The anatomy of a DQG certificate for cyclopropenone (C₃H₂O), (8e, 8o)

The model geometry is planar C2v, with these bond lengths in Å: C1–O 1.19; C1–C2, C1–C3 1.43; C2–C3 1.35; C2–H1, C3–H2 1.07. Angle: H1–C2–C1 153°. H is the Coulomb Hamiltonian of 8 electrons in the 8 natural orbitals of a ¹A₁ CASSCF/cc-pVDZ solution, with 10 inner orbitals (7 a₁, 3 b₂) kept full. This finite model is defined by its integrals in double precision, and its lower bounds say nothing about the continuum.

Orbitals (C2v labels; main atomic weights):
1 (a₁): σ(C–H); H 1s 41%, C2/C3 2p 35%
2 (b₂): σ(C–H); H 1s 43%, C2/C3 2p 36%
3 (b₁): π(C1–O); O 2p 46%, C1 2p 39%
4 (b₁): π(C2–C3); C2/C3 2p 73%, O 2p 26%
5 (a₂): π*(C2–C3); C2/C3 2p 100%
6 (b₁): π*(C1–O); C1 2p 56%, O 2p 26%
7 (a₁): σ*(C–H); H 1s 56%, C2/C3 2s 23%
8 (b₂): σ*(C–H); H 1s 55%, C2/C3 2p 23%

The determinant Φ with occupations |22220000⟩ lies at −189.5457 hartree. E is H's lowest singlet eigenvalue, in millihartree (mEh) from there, and −E will be called the correlation energy. Which spin and symmetry blocks of the D, Q and G conditions carry the lower bound, and which squares hold its slack?

Energy bounds are rounded outwards (lower ones down, upper ones up). The gaps and percentages that follow come from the printed numbers, except the channels' shares in Φ and Ψ, which are rounded to add up to 100%.

⟨H⟩ is linear in the one- and two-electron density matrices (the moments), so its minimum under conditions that every state obeys is a lower bound, here certified in interval arithmetic. The minimizing moments are called the optimum. With annihilators a, occupations n = a†a and their total N, ⟨B†B⟩ ≥ 0 for any linear combination B of monomials aa (D), a†a† (Q) or a†a (G). For aaa (T1) or a†aa (T2), the three-electron terms cancel in ⟨B†B + BB†⟩ ≥ 0. T2′ is ⟨B†B + CC†⟩ ≥ 0, where C is of type a†aa and B adds single annihilators to it. The moments are spin-invariant, and obey the sum rules ⟨X(N − 8)⟩ = ⟨XS_z⟩ = 0 for X = 1 or a†a. So the 8 electrons form 10 singlet and 18 triplet pairs, as do the 8 holes. The singlet operators are P(p,q) = (a_p↑a_q↓ + a_q↑a_p↓)/√2, P(p,p) = a_p↑a_p↓ and C(p,q) = (a†_p↑a_q↑ + a†_p↓a_q↓)/√2, and the triplets are represented by R(p,q) = a_p↑a_q↑ and M(p,q) = a†_p↑a_q↓. Each condition thus splits into a singlet and a triplet channel, which are matrices with a row for each operator.

Full CI (468 ¹A₁ functions) gives a state Ψ with the leading weights |22220000⟩ 0.930, |22202000⟩ 0.021, |22020200⟩ 0.011, |22110200⟩ 0.0073, |11220011⟩ 0.0068, |22112000⟩ 0.0068 and occupations 1.983, 1.982, 1.961, 1.929, 0.064, 0.047, 0.017, 0.016. Ψ proves E ≤ −83.9638 and is numerically exact, so a lower bound's gap to that is its own slack. DQG gives E ≥ −91.37 in 0.2 s, a gap of 7.4062 mEh, or 8.8% of the correlation energy.

The multipliers found write H − L = Σ w B†B, with L the bound and w ≥ 0 in mEh, up to the sum rules and the spin average. So in Φ the squares add up to −L = 91.37 mEh. These are the largest, with the leading terms of each normalized B (all such details are uncertified).
block | terms of B that annihilate Φ | its other terms | w | ⟨B†B⟩ in Φ | product
D singlet A₁ | 0.93 P(6,6) + 0.24 P(3,6) + 0.24 P(4,6) + … | 0.11 P(3,3) + 0.07 P(4,4) + 0.07 P(3,4) | 687 | 0.022 | 15.1
G singlet A₁ | 0.69 C(2,8) − 0.68 C(1,7) + 0.13 C(5,5) + … | −0.07 C(7,1) + 0.07 C(8,2) + 0.07 C(4,4) − 0.04 C(2,2) − 0.03 C(6,4) + … | 935 | 0.012 | 11.2
G singlet B₂ | 0.70 C(1,8) − 0.68 C(2,7) + 0.12 C(4,5) + … | 0.06 C(5,4) − 0.06 C(7,2) + 0.06 C(8,1) − 0.03 C(5,3) | 888 | 0.012 | 10.7
G singlet B₂ | 0.47 C(7,8) − 0.46 C(1,2) + 0.45 C(8,7) + … | −0.07 C(5,4) + 0.03 C(5,3) − 0.02 C(8,1) + … | 1244 | 0.0061 | 7.59
That is 49% of the sum.

In Ψ they add up to the gap, and the bound would be exact if every B annihilated Ψ. These are the largest there.
block | terms of B that annihilate Φ | its other terms | w | ⟨B†B⟩ in Ψ | product
G singlet B₁ | 0.76 C(1,4) − 0.36 C(1,3) + 0.35 C(8,5) + … | −0.01 C(7,4) | 228 | 0.0045 | 1.03
G singlet A₂ | 0.76 C(2,4) − 0.36 C(2,3) − 0.32 C(7,5) + … | none above 0.01 | 223 | 0.0045 | 1.00
G singlet B₂ | 0.47 C(7,8) − 0.46 C(1,2) + 0.45 C(8,7) + … | −0.07 C(5,4) + 0.03 C(5,3) − 0.02 C(8,1) + … | 1244 | 0.00053 | 0.659
G singlet A₁ | 0.55 C(6,6) + 0.29 C(3,4) − 0.29 C(7,7) + … | 0.43 C(3,3) − 0.29 C(2,2) − 0.27 C(1,1) + 0.14 C(4,4) + … | 615 | 0.0010 | 0.615
That is 45% of the sum.

Each channel's share of those two sums, over all its squares before rounding, and the bound without it:
channel | rows | in Φ | in Ψ | E ≥ without it | factor on the gap
D singlet | 36 | 22% | 8% | −94.53 | ×1.43
D triplet | 28 | < 1% | 5% | −92.16 | ×1.11
Q singlet | 36 | 26% | 11% | −96.81 | ×1.73
Q triplet | 28 | < 1% | 2% | −91.49 | ×1.02
G singlet | 64 | 37% | 58% | −177.4 | ×12.6
G triplet | 64 | 15% | 16% | −100.79 | ×2.27

Without the G singlet, the optimum violates G, for example on orbitals 1, 2 [σ(C–H)] and 7, 8 [σ*(C–H)]. Take B₁ = a†₈↑a₂↑, B₂ = a†₈↓a₂↓ and B₃ = a†₁↑a₇↑.
rounded mean of | Ψ | optimum
B₁†B₁ = n₂↑(1−n₈↑) = n₂↑ − n₂↑n₈↑ | 0.987 | 0.954
B₂†B₂ = n₂↓(1−n₈↓) = n₂↓ − n₂↓n₈↓ | 0.987 | 0.954
B₃†B₃ = (1−n₁↑)n₇↑ = n₇↑ − n₁↑n₇↑ | 0.004 | 0.044
B₁†B₂ = a†₂↑a₈↑a†₈↓a₂↓ = −a†₂↑a†₈↓a₈↑a₂↓ | 0.000 | 0.006
B₁†B₃ = a†₂↑a₈↑a†₁↑a₇↑ = a†₁↑a†₂↑a₈↑a₇↑ | 0.004 | 0.198
B₂†B₃ = a†₂↓a₈↓a†₁↑a₇↑ = a†₁↑a†₂↓a₈↓a₇↑ | 0.045 | 0.184
For B = B₁ + B₂ − 4B₃, the last column gives ⟨B†B⟩ = 0.954 + 0.954 + 16×0.044 + 2×0.006 − 8×0.198 − 8×0.184 = −0.432, against 1.646 in Ψ.

Without the G triplet, the optimum violates G, for example on orbital 6 [π*(C1–O)]. For B = a†₆↑a₆↓, B†B = (1−n₆↑)n₆↓ = n₆↓ − n₆↑n₆↓ has the rounded mean 0.000 in Ψ, but −0.005 in that optimum.

Without the Q singlet, the optimum violates Q, for example on orbitals 3 [π(C1–O)], 4 [π(C2–C3)] and 6 [π*(C1–O)]. Take B₁ = a†₆↑a†₆↓, B₂ = a†₄↑a†₄↓ and B₃ = a†₃↑a†₃↓.
rounded mean of | Ψ | optimum
B₁†B₁ = (1−n₆↑)(1−n₆↓) = 1 − n₆↑ − n₆↓ + n₆↑n₆↓ | 0.976 | 0.971
B₂†B₂ = (1−n₄↑)(1−n₄↓) = 1 − n₄↑ − n₄↓ + n₄↑n₄↓ | 0.026 | 0.032
B₃†B₃ = (1−n₃↑)(1−n₃↓) = 1 − n₃↑ − n₃↓ + n₃↑n₃↓ | 0.012 | 0.017
B₁†B₂ = a₆↓a₆↑a†₄↑a†₄↓ = a†₄↑a†₄↓a₆↓a₆↑ | −0.062 | −0.090
B₁†B₃ = a₆↓a₆↑a†₃↑a†₃↓ = a†₃↑a†₃↓a₆↓a₆↑ | −0.105 | −0.122
B₂†B₃ = a₄↓a₄↑a†₃↑a†₃↓ = a†₃↑a†₃↓a₄↓a₄↑ | 0.009 | −0.005
For B = B₁ + 3B₂ + 5B₃, the last column gives ⟨B†B⟩ = 0.971 + 9×0.032 + 25×0.017 − 6×0.090 − 10×0.122 − 30×0.005 = −0.226, against 0.358 in Ψ.

Without the D singlet, the optimum violates D, for example on orbitals 4 [π(C2–C3)], 5 [π*(C2–C3)] and 7 [σ*(C–H)]. Take B₁ = a₄↓a₄↑, B₂ = a₅↓a₅↑ and B₃ = a₇↓a₇↑.
rounded mean of | Ψ | optimum
B₁†B₁ = n₄↑n₄↓ | 0.9557 | 0.9533
B₂†B₂ = n₅↑n₅↓ | 0.0302 | 0.0322
B₃†B₃ = n₇↑n₇↓ | 0.0039 | 0.0031
B₁†B₂ = a†₄↑a†₄↓a₅↓a₅↑ | −0.1451 | −0.1520
B₁†B₃ = a†₄↑a†₄↓a₇↓a₇↑ | −0.0033 | −0.0145
B₂†B₃ = a†₅↑a†₅↓a₇↓a₇↑ | 0.0020 | −0.0087
For B = B₁ + 4B₂ + 5B₃, the last column gives ⟨B†B⟩ = 0.9533 + 16×0.0322 + 25×0.0031 − 8×0.1520 − 10×0.0145 − 40×0.0087 = −0.1630, against 0.4226 in Ψ.

Without the D triplet, the optimum violates D, for example on orbitals 1, 2 [σ(C–H)] and 7, 8 [σ*(C–H)]. Take B₁ = a₇↑a₁↑ and B₂ = a₈↑a₂↑.
rounded mean of | Ψ | optimum
B₁†B₁ = n₁↑n₇↑ | 0.0043 | 0.0014
B₂†B₂ = n₂↑n₈↑ | 0.0041 | 0.0012
B₁†B₂ = a†₁↑a†₇↑a₈↑a₂↑ | 0.0038 | 0.0028
In the last column the cross term's size exceeds the Cauchy–Schwarz limit √(0.0014×0.0012) = 0.0013. For B = B₁ − B₂, ⟨B†B⟩ = 0.0014 + 0.0012 − 2×0.0028 = −0.0030, against 0.0008 in Ψ.

Dropping a single symmetry block of G gives these lower bounds, and factors on the gap.
symmetry | rows | singlet | triplet
A₁ | 18 | −142.0 (×7.84) | −96.58 (×1.70)
A₂ | 16 | −93.79 (×1.33) | −91.37 (×1.00)
B₁ | 16 | −93.90 (×1.34) | −91.37 (×1.00)
B₂ | 14 | −142.9 (×7.96) | −97.30 (×1.80)

Adding three-index channels to DQG, one at a time:
added | rows | E ≥ | gap closed | seconds
T1 doublet | 168 | −85.314 | 82% | 0.5
T1 quartet | 56 | −90.32 | 14% | 0.4
T2′ doublet | 520 | −84.0344 | 99.0% | 1.9
T2′ quartet | 224 | −85.547 | 79% | 0.4
all four | 968 | −84.0295 | 99.1% | 2.3